One electron on the bare nuclei of C₄H₃NO (SMILES N#C/C=C/C=O)

The 9 nuclei of C₄H₃NO are fixed by this idealized Z-matrix, in bohr and degrees:
N1
C2 N1 2.2
C3 C2 2.7 N1 180
C4 C3 2.55 C2 122
C5 C4 2.8 C3 120 C2 180
O6 C5 2.3 C4 123 C3 0
H7 C3 2.05 C2 117 C4 180
H8 C4 2.05 C3 123 C2 0
H9 C5 2.1 C4 115 C3 180
One nonrelativistic electron in ℝ³ has H = −½Δ − Σ Zᵢ/rᵢ in atomic units. We enclose the deepest levels of this ion, C₄H₃NO⁴¹⁺.

Bounds are rounded outwards (lower ones down, upper ones up). Percentages come from the printed numbers.

Near a nucleus Z, the other 8 attract by Φ + U₁ + U₂ + …, where the multipole Uₗ has the angular mean square (Mₗrˡ)²/(2l+1), so M₁ is the field. Its 1s level should be near e = −Z²/2 − Φ. Distances are shown rounded, but all sums use them unrounded.
N1: Φ = 6/2.2 + 6/4.9 + 6/6.61 + 6/9.28 + 8/10.2 + 1/6.11 + 1/6.72 + 1/10.7 ≈ 6.692, so e ≈ −31.192. The fields, 1.2 from C2, 0.25 from C3, 0.14 from C4, 0.076 from O6 and 4 more, combine to M₁ = 1.82; M₂ = 0.652 and M₃ = 0.271.
C2: Φ = 7/2.2 + 6/2.7 + 6/4.59 + 6/7.15 + 8/8.03 + 1/4.06 + 1/5.13 + 1/8.74 ≈ 9.100, so e ≈ −27.100. The fields, 1.4 from N1, 0.82 from C3, 0.28 from C4, 0.12 from O6 and 4 more, combine to M₁ = 0.184; M₂ = 1.05 and M₃ = 0.176.
C3: Φ = 7/4.9 + 6/2.7 + 6/2.55 + 6/4.63 + 8/5.33 + 1/2.05 + 1/4.05 + 1/6.44 ≈ 9.688, so e ≈ −27.688. The fields, 0.92 from C4, 0.82 from C2, 0.29 from N1, 0.28 from O6 and 4 more, combine to M₁ = 0.776; M₂ = 0.578 and M₃ = 0.252.
C4: Φ = 7/6.61 + 6/4.59 + 6/2.55 + 6/2.8 + 8/4.49 + 1/4.01 + 1/2.05 + 1/4.15 ≈ 9.621, so e ≈ −27.621. The fields, 0.92 from C3, 0.77 from C5, 0.40 from O6, 0.28 from C2 and 4 more, combine to M₁ = 1.01; M₂ = 0.530 and M₃ = 0.245.
C5: Φ = 7/9.28 + 6/7.15 + 6/4.63 + 6/2.8 + 8/2.3 + 1/5.05 + 1/4.15 + 1/2.1 ≈ 9.423, so e ≈ −27.423. The fields, 1.5 from O6, 0.77 from C4, 0.28 from C3, 0.23 from H9 and 4 more, combine to M₁ = 1.31; M₂ = 0.696 and M₃ = 0.369.
O6: Φ = 7/10.2 + 6/8.03 + 6/5.33 + 6/4.49 + 6/2.3 + 1/4.80 + 1/6.24 + 1/3.85 ≈ 7.129, so e ≈ −39.129. The fields, 1.1 from C5, 0.30 from C4, 0.21 from C3, 0.093 from C2 and 4 more, combine to M₁ = 1.74; M₂ = 0.547 and M₃ = 0.217.

Cutting space into disjoint balls and their exterior, with Neumann conditions, lowers every level. For a nucleus alone in a ball of radius d, the slopes of hydrogen's regular s and p solutions at Zd give floors, in units of Z²: O (d = 1) has its first two levels above −0.501×64 and −0.159×64; N (d = 0.8) has its first two levels above −0.503×49 and −0.181×49; C (d = 0.9) has its first two levels above −0.504×36 and −0.183×36; H (d = 0.6) has no level under −2.557. In C5's ball the others attract by at most Σ Z/(distance − 0.9) ≈ 7/8.38 + 6/6.25 + 6/3.73 + 6/1.9 + 8/1.4 + 1/4.15 + 1/3.25 + 1/1.2, which rounds up to 13.7. The exterior's potential is harmonic, so it is lowest on some ball's surface. For each ball, here are that attraction, the floors under its first two levels, and the floor under the potential on its surface.
ball | others | first | second | surface
N1 | 8.8 | −33.5 | −17.7 | −17.6
C2 | 13.2 | −31.4 | −19.8 | −19.9
C3 | 13.5 | −31.7 | −20.1 | −20.2
C4 | 13.4 | −31.6 | −20.0 | −20.1
C5 | 13.7 | −31.9 | −20.3 | −20.4
O6 | 10.2 | −42.3 | −20.4 | −18.2
H7 (the worst H) | 12.5 | −15.1 | – | −14.2
So at most 6 levels lie under ρ = −20.4, set by C5's surface, and the ground energy is at least −42.3, against −882 for the united atom.

With that count, Temple's lower bound lies about σ²/(−20.4 − e) under the energy of a trial function with variance σ². A plain 1s has σ² ≈ M₁²/Z² + 9M₂²/2Z⁴ + 45M₃²/Z⁶. The factor 1 + Σ Uₗ(1/(lZ²) + r/((l+1)Z)), over l ≤ L, cancels those multipoles and gains about 9M₁²/4Z⁴ + 15M₂²/2Z⁶ + 525M₃²/8Z⁸.
N1: σ² ≈ 1.82²/49 + 0.652²/534 + 0.271²/2614 ≈ 0.068, and with every remainder bounded it is at most 0.069, costing 0.069/10.8 = 0.0064. Polarizing gains 0.0031 + 2.7×10⁻⁵ + 8.4×10⁻⁷, and leaves σ² ≤ 0.0013, 0.00014, 9.1×10⁻⁵ for L = 1, 2, 3.
C2: σ² ≈ 0.184²/36 + 1.05²/288 + 0.176²/1037 ≈ 0.0048, and with every remainder bounded it is at most 0.0050, costing 0.0050/6.70 = 0.00075. Polarizing gains 5.9×10⁻⁵ + 0.00018 + 1.2×10⁻⁶, and leaves σ² ≤ 0.0041, 8.6×10⁻⁵, 4.7×10⁻⁵ for L = 1, 2, 3.
C3: σ² ≈ 0.776²/36 + 0.578²/288 + 0.252²/1037 ≈ 0.018, and with every remainder bounded it is at most 0.019, costing 0.019/7.29 = 0.0026. Polarizing gains 0.0010 + 5.4×10⁻⁵ + 2.5×10⁻⁶, and leaves σ² ≤ 0.0014, 0.00011, 2.2×10⁻⁵ for L = 1, 2, 3.
C4: σ² ≈ 1.01²/36 + 0.530²/288 + 0.245²/1037 ≈ 0.029, and with every remainder bounded it is at most 0.030, costing 0.030/7.22 = 0.0042. Polarizing gains 0.0018 + 4.5×10⁻⁵ + 2.3×10⁻⁶, and leaves σ² ≤ 0.0012, 0.00012, 3.9×10⁻⁵ for L = 1, 2, 3.
C5: σ² ≈ 1.31²/36 + 0.696²/288 + 0.369²/1037 ≈ 0.049, and with every remainder bounded it is at most 0.050, costing 0.050/7.02 = 0.0071. Polarizing gains 0.0030 + 7.8×10⁻⁵ + 5.3×10⁻⁶, and leaves σ² ≤ 0.0022, 0.00032, 0.00013 for L = 1, 2, 3.
O6: σ² ≈ 1.74²/64 + 0.547²/910 + 0.217²/5825 ≈ 0.048, and with every remainder bounded it is at most 0.048, costing 0.048/18.7 = 0.0026. Polarizing gains 0.0017 + 8.6×10⁻⁶ + 1.8×10⁻⁷, and leaves σ² ≤ 0.00047, 3.5×10⁻⁵, 2.3×10⁻⁵ for L = 1, 2, 3.

Lehmann's method treats the 6 functions together: if (H−λ)(H−ρ) is negative on the span of m of them, m levels lie between λ and ρ. Terms between sites are bounded by Cauchy–Schwarz. This and Ritz's upper bounds take 0.7 s of interval arithmetic. The table has each level's enclosure without polarization, its widths before rounding as L grows, and the best enclosure.
level | near | L=0 | widths at L=1, 2, 3 | best | width/Φ
1 | O6 | [−39.1317, −39.1290] | 2×10⁻⁵, 2×10⁻⁶, 1×10⁻⁶ | [−39.130731, −39.130729] | 3×10⁻⁵%
2 | N1 | [−31.1988, −31.1923] | 0.0001, 1×10⁻⁵, 8×10⁻⁶ | [−31.195531, −31.195522] | 0.0001%
3 | C3 | [−27.6903, −27.6877] | 0.0002, 3×10⁻⁵, 2×10⁻⁵ | [−27.68883, −27.68880] | 0.0003%
4 | C4 | [−27.6252, −27.6210] | 0.0002, 3×10⁻⁵, 2×10⁻⁵ | [−27.62291, −27.62288] | 0.0003%
5 | C5 | [−27.4306, −27.4234] | 0.0003, 5×10⁻⁵, 2×10⁻⁵ | [−27.42650, −27.42647] | 0.0003%
6 | C2 | [−27.10112, −27.10036] | 0.0006, 2×10⁻⁵, 1×10⁻⁵ | [−27.10062, −27.10060] | 0.0002%

The C levels spread over at least 0.588, from C3 up to C2. To more digits N1's e is in [−31.1923832, −31.1923831], so level 2 lies between 0.00313 and 0.00315 below it. The balls' −42.3 was 8.1% too low.